Moment hierarchy for the spin-1/2 Heisenberg model on a bond-depleted square lattice, J = (0.4, 1, 0.3, 1)

Spins 1/2 sit on an infinite square lattice with 1/6 of its bonds removed. Its 2D cell has six sites (A1, A2, B, C1, C2, D), and C2(−1,0) is C2 shifted by (−1,0) cells. Each cell's ten bonds form four symmetry classes:
class 1, J₁ = 0.4: A1–C2, A1–C2(−1,0), A2–C1, A2–C1(1,0) (making chains)
class 2, J₂ = 1: B–D, B–D(1,0) (making chains)
class 3, J₃ = 0.3: A1–B(0,1), A2–B (making three-site paths)
class 4, J₄ = 1: A1–C1, A2–C2 (making dimers)
H = Σ J Sᵢ·Sⱼ counts each bond once, with ħ = 1. Bound the ground-state energy per site, e.

Bounds and proved ranges are rounded outwards (lower ends down, upper ends up), and a tiny safety margin can shift even round values. Gaps and percentages come from the printed numbers.

Let c₁, c₂, c₃, c₄ be the means of ⟨S·S⟩ over each class. Then e = (4/15)c₁ + (1/3)c₂ + 0.1 c₃ + (1/3)c₄. Squares give a first bound. Their four-spin terms cancel by S×S = iS, and an unbonded pair is given its extreme S·S.
Let S be A1's spin, and L₁ the sum over C2, C2(−1,0), L₃ the spin of B(0,1) and L₄ the spin of C1. For U = −1.7 S − 0.2 L₁ − 0.1 L₃ − 0.5 L₄ + iS×(0.4 L₁ + 0.1 L₃ + L₄) and V = 0.9 + S·(0.4 L₁ + 0.1 L₃ + L₄),
  0 ≤ U†·U + V² = 2.9775 + 2.44 S·L₁ + 0.83 S·L₃ + 4.9 S·L₄ + 0.16 L₁² + 0.1 L₁·L₃ + 0.8 L₁·L₄ + 0.0175 L₃² + 0.25 L₃·L₄ + L₄².
On average S·L₁ = 2c₁, S·L₃ = c₃, S·L₄ = c₄, L₁² ≤ 2, L₁·L₃ ≤ 0.5, L₁·L₄ ≤ 0.5, L₃² = 0.75, L₃·L₄ ≤ 0.25 and L₄² = 0.75, so 4.88 c₁ + 0.83 c₃ + 4.9 c₄ ≥ −4.573125.
Let S be B's spin, and L₂ the sum over D, D(1,0) and L₃ the sum over A1(0,−1), A2. For U = −2.1 S − 0.5 L₂ − 0.1 L₃ + iS×(L₂ + 0.1 L₃) and V = 1 + S·(L₂ + 0.1 L₃),
  0 ≤ U†·U + V² = 4.3075 + 6.3 S·L₂ + 1.01 S·L₃ + L₂² + 0.25 L₂·L₃ + 0.0175 L₃².
On average S·L₂ = 2c₂, S·L₃ = 2c₃, L₂² ≤ 2, L₂·L₃ ≤ 1 and L₃² ≤ 2, so 12.6 c₂ + 2.02 c₃ ≥ −6.5925.
Multiplying by 0.05464 and 0.02646 and adding gives e ≥ −0.42432 + R, with the remainder R = 0.00003 c₁ − 0.00007 c₂ + 0.0012 c₃ + 0.0656 c₄ (rounded away from zero). Since c₁ ≥ −3/4, c₂ ≤ 1/4, c₃ ≥ −3/4 and c₄ ≥ −3/4, R ≥ −0.05014. So e ≥ −0.4745.

Any state bounds e from above. These repeat a unit along the given cell vectors, perhaps with commuting or disjoint gates on top, so that interval arithmetic can evaluate them on the infinite lattice.
optimized unit | repeated by | e ≤
six unentangled spins | (1,0) (0,1) | −0.2583
six spins with 10 commuting gates exp(−iθSᶻSᶻ), one a bond, in local axes | (1,0) (0,1) | −0.3930
one 16-site and one 8-site cluster | (3,−1) (1,1) | −0.4114
one 16-site and one 8-site cluster joined by two 4-site gates | (3,−1) (1,1) | −0.4195

The matrix ⟨P†Q⟩ over any list of operators is positive semidefinite in every state. A ground state averaged over symmetries keeps its energy, so entries can be equated under translations and 4 point operations, and many vanish or coincide by spin symmetries and time reversal. Optimizing over the remaining entries, or moments, is a semidefinite program, whose dual certificate is verified in interval arithmetic. Lists are centred on A1, B, C1 and D, with 1 included, and reach is the sum of an operator's sites' distances from the centre, in bonds. For example, with A1, C2, B(0,1) as sites 0 to 2, the matrix's real part, summed over components, includes
P \ Q | S₀ | S₁ | S₂ | iS₀×S₁ | iS₀×S₂
S₀ | 3/4 | c₁ | c₃ | −c₁ | −c₃
S₁ | c₁ | 3/4 | ⟨S₁·S₂⟩ | c₁ | 0
S₂ | c₃ | ⟨S₁·S₂⟩ | 3/4 | 0 | c₃
iS₀×S₁ | −c₁ | c₁ | 0 | 3/8 − (1/2)c₁ | (1/2)⟨S₁·S₂⟩
iS₀×S₂ | −c₃ | 0 | c₃ | (1/2)⟨S₁·S₂⟩ | 3/8 − (1/2)c₃

rung | operators added (how many at each centre) | moments | e ≥ | relative gap to −0.4195 | uncertified c₁, c₂, c₃, c₄ | seconds
1 | Sᵢ to reach 1 (5+5+4+3) | 14 | −0.7751 | 85% | −0.75, −0.75, −0.75, −0.75 | <0.1
2 | Sᵢ to reach 4 (38+37+39+33) | 138 | −0.7751 | 85% | −0.75, −0.75, −0.75, −0.75 | <0.1
3 | Sᵢ·Sⱼ on bonds to reach 3 (13+12+12+8) | 185 | −0.5431 | 29% | −0.47, −0.57, −0.37, −0.57 | <0.1
4 | Sᵢ×Sⱼ on bonds to reach 5 (28+30+27+22) | 440 | −0.4355 | 3.8% | −0.21, −0.46, −0.14, −0.64 | 0.3
5 | rank-2 SᵢSⱼ on bonds to reach 3 (13+12+12+8) | 440 | −0.4355 | 3.8% | −0.21, −0.46, −0.14, −0.64 | 0.3
6 | products of spins two steps apart to reach 2 (39+42+30+21) | 945 | −0.4340 | 3.5% | −0.20, −0.46, −0.13, −0.65 | 0.9
7 | three-spin products to reach 2 (24+24+12+4) | 1294 | −0.4331 | 3.2% | −0.20, −0.45, −0.12, −0.65 | 2
8 | Sᵢ to reach 6 (79+81+77+73); Sᵢ·Sⱼ on bonds to reach 7 (50+48+50+46); Sᵢ×Sⱼ on bonds to reach 9 (78+78+79+66); rank-2 SᵢSⱼ on bonds to reach 7 (50+48+50+46); three-spin products to reach 4 (68+56+56+28) | 4405 | −0.4297 | 2.4% | −0.19, −0.45, −0.11, −0.65 | 49
Rank 2 is the symmetric traceless part of the tensor product, and pairs two steps apart get all three products. Three-spin products live on connected triples, as Sᵢ(Sⱼ·Sₖ) and Sᵢ·(Sⱼ×Sₖ). The levels of a two-arm star require c₁ + c₄ ≥ −1, but rungs 1, 2 and 3 have −1.50, −1.50 and −1.04. Rung 4 has −0.85.

Starting from rung 7's −0.4331, each group of operators is either dropped or extended by one shell, and the extensions' gains were used to choose rung 8:
operators | e ≥ if dropped | next reach (how many) | moments | e ≥ if extended
Sᵢ | −0.4425 | 5 (57+57+56+49) | 1719 | −0.4322
Sᵢ·Sⱼ on bonds | −0.4331 | 5 (28+30+27+22) | 1492 | −0.4331
Sᵢ×Sⱼ on bonds | −0.4412 | 7 (50+48+50+46) | 1810 | −0.4319
rank-2 SᵢSⱼ on bonds | −0.4331 | 5 (28+30+27+22) | 1492 | −0.4331
products of spins two steps apart | −0.4337 | 4 (114+114+105+87) | 2464 | −0.4327
three-spin products | −0.4340 | 3 (60+56+48+28) | 1564 | −0.4320
Dropping Sᵢ costs most, 0.0094 or 69% of that rung's gap. Adding Sᵢ·Sⱼ on bonds gained 0.232 at first, but none of that is lost by dropping them now.

Rung 8 raises the −0.4745 worked out above to −0.4297, with a separate certificate that isn't printed. So −0.4297 ≤ e ≤ −0.4195, which is 0.1612 to 0.1714 below the unentangled state's −0.2583. Quantum Monte Carlo on 960 sites at temperature 1/40 gives an uncertified −0.4245 ± 0.0001, 51% of the way from the lower bound to the upper. Minimizing and maximizing a mean under rung 7 and e ≤ −0.4195 bounds it too.
symmetry-averaged mean | rung 8, uncertified | best trial state | proved range
c₁ | −0.194 | −0.179 | −0.334 to −0.054
c₂ | −0.448 | −0.437 | −0.460 to −0.407
c₃ | −0.112 | −0.021 | not run
c₄ | −0.653 | −0.672 | −0.739 to −0.494
S·S on A1–A2 (2 steps) | 0.153 | not run | 0.048 to 0.225
S·S on A1–D(0,1) (2 steps) | 0.084 | not run | −0.076 to 0.183
S·S on A1–B (3 steps) | −0.073 | not run | −0.208 to 0.124
S·S on A1–C1(1,0) (3 steps) | −0.070 | not run | not run
S·S on A1–D (4 steps) | 0.074 | not run | not run

At other values of J₁, rung 7 and a state with commuting gates, its repeating unit and angles chosen afresh for each row, give these bounds, beside the rung's uncertified means:
J₁ | e ≥ | e ≤ | relative gap | c₁ | c₂ | c₃ | c₄ | S·S on A1–A2
−0.2 | −0.4123 | −0.3871 | 6.5% | 0.07 | −0.46 | −0.09 | −0.72 | −0.08
0 | −0.4068 | −0.3864 | 5.3% | 0.00 | −0.46 | −0.08 | −0.74 | 0.00
0.2 | −0.4134 | −0.3873 | 6.7% | −0.10 | −0.46 | −0.09 | −0.72 | 0.09
0.6 | −0.4660 | −0.4166 | 12% | −0.29 | −0.45 | −0.13 | −0.56 | 0.20
0.8 | −0.5087 | −0.4539 | 12% | −0.35 | −0.45 | −0.14 | −0.48 | 0.22
1.2 | −0.6094 | −0.5452 | 12% | −0.40 | −0.45 | −0.14 | −0.37 | 0.22